Is the CCSD density matrix that of any state? Maleic anhydride (C₄H₂O₃) with C2–H1 at 1.8 Å, (8e, 8o)

The model geometry is planar C2v, with these bond lengths in Å: C1–O1, C4–O2 1.19; C1–C2, C3–C4 1.49; C1–O3, C4–O3 1.37; C2–C3 1.33; C2–H1, C3–H2 1.07. Angles: O3–C1–C2 107°, O1–C1–C2 130°, H1–C2–C1 122°. From there C2–H1 is set to 1.8 Å, the pieces moving rigidly. H is the Coulomb Hamiltonian of 8 electrons in the 8 natural orbitals of a ¹A′ CASSCF/6-31G solution, with 21 inner orbitals (18 a′, 3 a″) kept full. This finite model is defined by its integrals in double precision, and its lower bounds say nothing about the continuum.

Orbitals (Cs labels; main atomic weights):
1 (a′): σ(C2–C3, C3–C4); C3 2s 25%, C3 2p 22%, C4 2p 18%
2 (a′): σ(C2–C3, C3–C4); C3 2p 50%, C2 2p 17%, C4 2p 13%
3 (a″): π(C2–C3); C3 2p 48%, C2 2p 47%
4 (a′): σ(C2–H1); H1 1s 45%, C2 2p 40%
5 (a′): σ*(C2–H1); H1 1s 54%, C2 2p 29%
6 (a″): π*(C2–C3); C2 2p 49%, C3 2p 48%
7 (a′): σ*(C2–C3); C2 2p 31%, C3 2s 27%, C3 2p 23%
8 (a′): σ*(C3–C4); C3 2p 37%, C4 2s 23%, C4 2p 21%

The determinant Φ with occupations |22220000⟩ lies at −376.8890 hartree. E is H's lowest singlet eigenvalue, in millihartree (mEh) from there, and −E will be called the correlation energy. Which positivity conditions do the CCSD moments break, and does that take the CCSD energy below E?

Energy bounds are rounded outwards (lower ones down, upper ones up), and the Hartree–Fock, MP2, CCSD and CCSD(T) energies towards E. The bounds' gaps, and the percentages that follow, come from the printed numbers.

⟨H⟩ is linear in the one- and two-electron density matrices (the moments), so its minimum under conditions that every state obeys is a lower bound, here certified in interval arithmetic. The minimizing moments are called the optimum. With annihilators a, occupations n = a†a and their total N, ⟨B†B⟩ ≥ 0 for any linear combination B of monomials aa (D), a†a† (Q) or a†a (G). For aaa (T1) or a†aa (T2), the three-electron terms cancel in ⟨B†B + BB†⟩ ≥ 0. The moments are spin-invariant, and obey the sum rules ⟨X(N − 8)⟩ = ⟨XS_z⟩ = 0 for X = 1 or a†a.

Full CI (924 ¹A′ functions) gives a state Ψ with the leading weights |22220000⟩ 0.877, |22202000⟩ 0.060, |22020200⟩ 0.028, |22111100⟩ 0.0066, |21120110⟩ 0.0044, |12120110⟩ 0.0032. Ψ proves E ≤ −129.851 and is numerically exact, so a lower bound's gap to that is its own slack. MP2, CCSD (iterated from the CISD amplitudes) and CCSD(T) are floating-point values for the same H, on the restricted Hartree–Fock solution that Φ relaxes to. Its HOMO–LUMO gap is 0.57 hartree. In mEh from Φ, it lies at −0.197, MP2 at −92.702, CCSD at −128.972 and CCSD(T) at −129.507.

The CCSD moments are symmetrized matrix elements between its left (Λ) and right states. They obey the sum rules and give its energy, but since the two states differ, squares need not be positive. Like the optima, they are uncertified. In this selection, n with no arrow counts both spins, and S is an orbital's spin.
rounded mean of | Ψ | CCSD | DQG+T1+T2 | DQG
n₁ | 1.985 | 1.985 | 1.984 | 1.981
n₂ | 1.979 | 1.980 | 1.978 | 1.975
n₃ | 1.918 | 1.919 | 1.917 | 1.902
n₄ | 1.863 | 1.864 | 1.862 | 1.856
n₅ | 0.138 | 0.136 | 0.139 | 0.146
n₆ | 0.082 | 0.082 | 0.083 | 0.097
n₇ | 0.018 | 0.018 | 0.019 | 0.020
n₈ | 0.017 | 0.017 | 0.018 | 0.022
a†₅↑a†₅↓a₄↓a₄↑ | −0.243 | −0.242 | −0.243 | −0.250
a†₆↑a†₆↓a₃↓a₃↑ | −0.172 | −0.172 | −0.172 | −0.181
a†₈↑a†₈↓a₂↓a₂↑ | −0.048 | −0.048 | −0.048 | −0.057
S₃·S₆ | −0.006 | −0.005 | −0.005 | −0.005
S₅·S₆ | −0.006 | −0.006 | −0.006 | −0.006

An eigenvalue is the least value of a condition's mean square over B with coefficients of norm 1. For the CCSD moments:
condition | eigenvalue | its operator B
D | −0.00037 | 0.68 a₆↓a₅↑ − 0.68 a₆↑a₅↓ + 0.19 a₇↓a₆↑ − 0.19 a₇↑a₆↓ + …
Q | −0.00040 | 0.69 a†₃↑a†₄↓ − 0.69 a†₃↓a†₄↑ − 0.12 a†₂↑a†₃↓ + 0.12 a†₂↓a†₃↑ + …
G | −0.00060 | 0.74 a†₃↑a₆↓ + 0.64 a†₄↑a₅↓ − 0.13 a†₅↑a₄↓ − 0.11 a†₆↑a₃↓ + …
T1 | above −10⁻⁵ | –
T2 | −0.00065 | 0.49 n₅↑a₄↑ + 0.48 n₅↓a₄↑ − 0.41 n₄↓a₄↑ − 0.35 a†₄↓a₅↓a₅↑ − 0.17 a†₆↓a₅↓a₃↑ + …

CCSD violates D, for example on orbitals 4 [σ(C2–H1)], 5 [σ*(C2–H1)] and 7 [σ*(C2–C3)]. Take B₁ = a₄↓a₄↑, B₂ = a₅↓a₅↑ and B₃ = a₇↓a₅↑.
rounded mean of | Ψ | CCSD
B₁†B₁ = n₄↑n₄↓ | 0.92690 | 0.92726
B₂†B₂ = n₅↑n₅↓ | 0.06403 | 0.06312
B₃†B₃ = n₅↑n₇↓ | 0.00125 | 0.00060
B₁†B₂ = a†₄↑a†₄↓a₅↓a₅↑ | −0.24285 | −0.24185
B₁†B₃ = a†₄↑a†₄↓a₇↓a₅↑ | −0.00669 | −0.00720
B₂†B₃ = n₅↑a†₅↓a₇↓ | 0.00144 | 0.00160
For B = 4B₁ + 15B₂ + 7B₃, the last column gives ⟨B†B⟩ = 16×0.92726 + 225×0.06312 + 49×0.00060 − 120×0.24185 − 56×0.00720 + 210×0.00160 = −0.02164, against 0.08416 in Ψ.

CCSD violates Q, for example on orbitals 3 [π(C2–C3)], 6 [π*(C2–C3)] and 7 [σ*(C2–C3)]. Take B₁ = a†₇↑a†₇↓, B₂ = a†₆↑a†₆↓ and B₃ = a†₃↑a†₃↓.
rounded mean of | Ψ | CCSD
B₁†B₁ = (1−n₇↑)(1−n₇↓) = 1 − n₇↑ − n₇↓ + n₇↑n₇↓ | 0.98503 | 0.98539
B₂†B₂ = (1−n₆↑)(1−n₆↓) = 1 − n₆↑ − n₆↓ + n₆↑n₆↓ | 0.94952 | 0.94960
B₃†B₃ = (1−n₃↑)(1−n₃↓) = 1 − n₃↑ − n₃↓ + n₃↑n₃↓ | 0.03167 | 0.03116
B₁†B₂ = a₇↓a₇↑a†₆↑a†₆↓ = a†₆↑a†₆↓a₇↓a₇↑ | 0.00289 | 0.00292
B₁†B₃ = a₇↓a₇↑a†₃↑a†₃↓ = a†₃↑a†₃↓a₇↓a₇↑ | −0.01264 | −0.01257
B₂†B₃ = a₆↓a₆↑a†₃↑a†₃↓ = a†₃↑a†₃↓a₆↓a₆↑ | −0.17210 | −0.17194
For B = B₁ + 10B₂ + 55B₃, the last column gives ⟨B†B⟩ = 0.98539 + 100×0.94960 + 3025×0.03116 + 20×0.00292 − 110×0.01257 − 1100×0.17194 = −0.25391, against 1.09618 in Ψ.

CCSD violates G, for example on orbitals 3 [π(C2–C3)], 4 [σ(C2–H1)], 5 [σ*(C2–H1)], 6 [π*(C2–C3)] and 7 [σ*(C2–C3)]. Take B₁ = a†₆↓a₄↓, B₂ = a†₃↑a₅↑ and B₃ = a†₃↑a₇↑.
rounded mean of | Ψ | CCSD
B₁†B₁ = n₄↓(1−n₆↓) = n₄↓ − n₄↓n₆↓ | 0.895190 | 0.893624
B₂†B₂ = (1−n₃↑)n₅↑ = n₅↑ − n₃↑n₅↑ | 0.004920 | 0.002430
B₃†B₃ = (1−n₃↑)n₇↑ = n₇↑ − n₃↑n₇↑ | 0.002216 | 0.001741
B₁†B₂ = a†₄↓a₆↓a†₃↑a₅↑ = a†₃↑a†₄↓a₆↓a₅↑ | 0.042658 | 0.044903
B₁†B₃ = a†₄↓a₆↓a†₃↑a₇↑ = −a†₃↑a†₄↓a₇↑a₆↓ | −0.000259 | −0.000033
B₂†B₃ = (1 − n₃↑)a†₅↑a₇↑ | −0.000527 | −0.000564
For B = B₁ − 20B₂ − 6B₃, the last column gives ⟨B†B⟩ = 0.893624 + 400×0.002430 + 36×0.001741 − 40×0.044903 + 12×0.000033 − 240×0.000564 = −0.002784, against 1.113274 in Ψ.

The lower bounds L are:
conditions | L | gap over −E | seconds
DQ | −887.756 | 584% | 0.3
DQG | −142.627 | 9.8% | 0.5
DQG+T1 | −133.406 | 2.7% | 1.2
DQG+T1+T2 | −130.354 | 0.39% | 7.3
Each comes with an identity ⟨H⟩ − L = a sum of squares, which holds for any moments that obey the sum rules. Split by condition, the certificates found give, in mEh:
certificate | moments | D | Q | G | T1 | T2 | rounding | ⟨H⟩ − L
DQ | Ψ | 405.022 | 352.882 | – | – | – | 0.001 | 757.905
DQ | CCSD | 406.089 | 352.695 | – | – | – | 0.000 | 758.784
DQG | Ψ | 1.499 | 1.349 | 9.928 | – | – | 0.000 | 12.776
DQG | CCSD | 1.413 | 1.315 | 10.927 | – | – | 0.000 | 13.655
DQG+T1 | Ψ | 0.113 | 0.098 | 1.623 | 1.720 | – | 0.001 | 3.555
DQG+T1 | CCSD | 0.025 | 0.004 | 2.633 | 1.771 | – | 0.001 | 4.434
DQG+T1+T2 | Ψ | 0.011 | 0.018 | 0.211 | 0.006 | 0.256 | 0.001 | 0.503
DQG+T1+T2 | CCSD | 0.003 | −0.011 | 0.638 | 0.013 | 0.737 | 0.002 | 1.382

CCSD is at least 0.879 mEh above E (about 0.68% of −E), although no state has its moments. CCSD(T) is at least 0.344 mEh above E (about 0.26% of −E). MP2 is at least 37.149 mEh above E (about 29% of −E).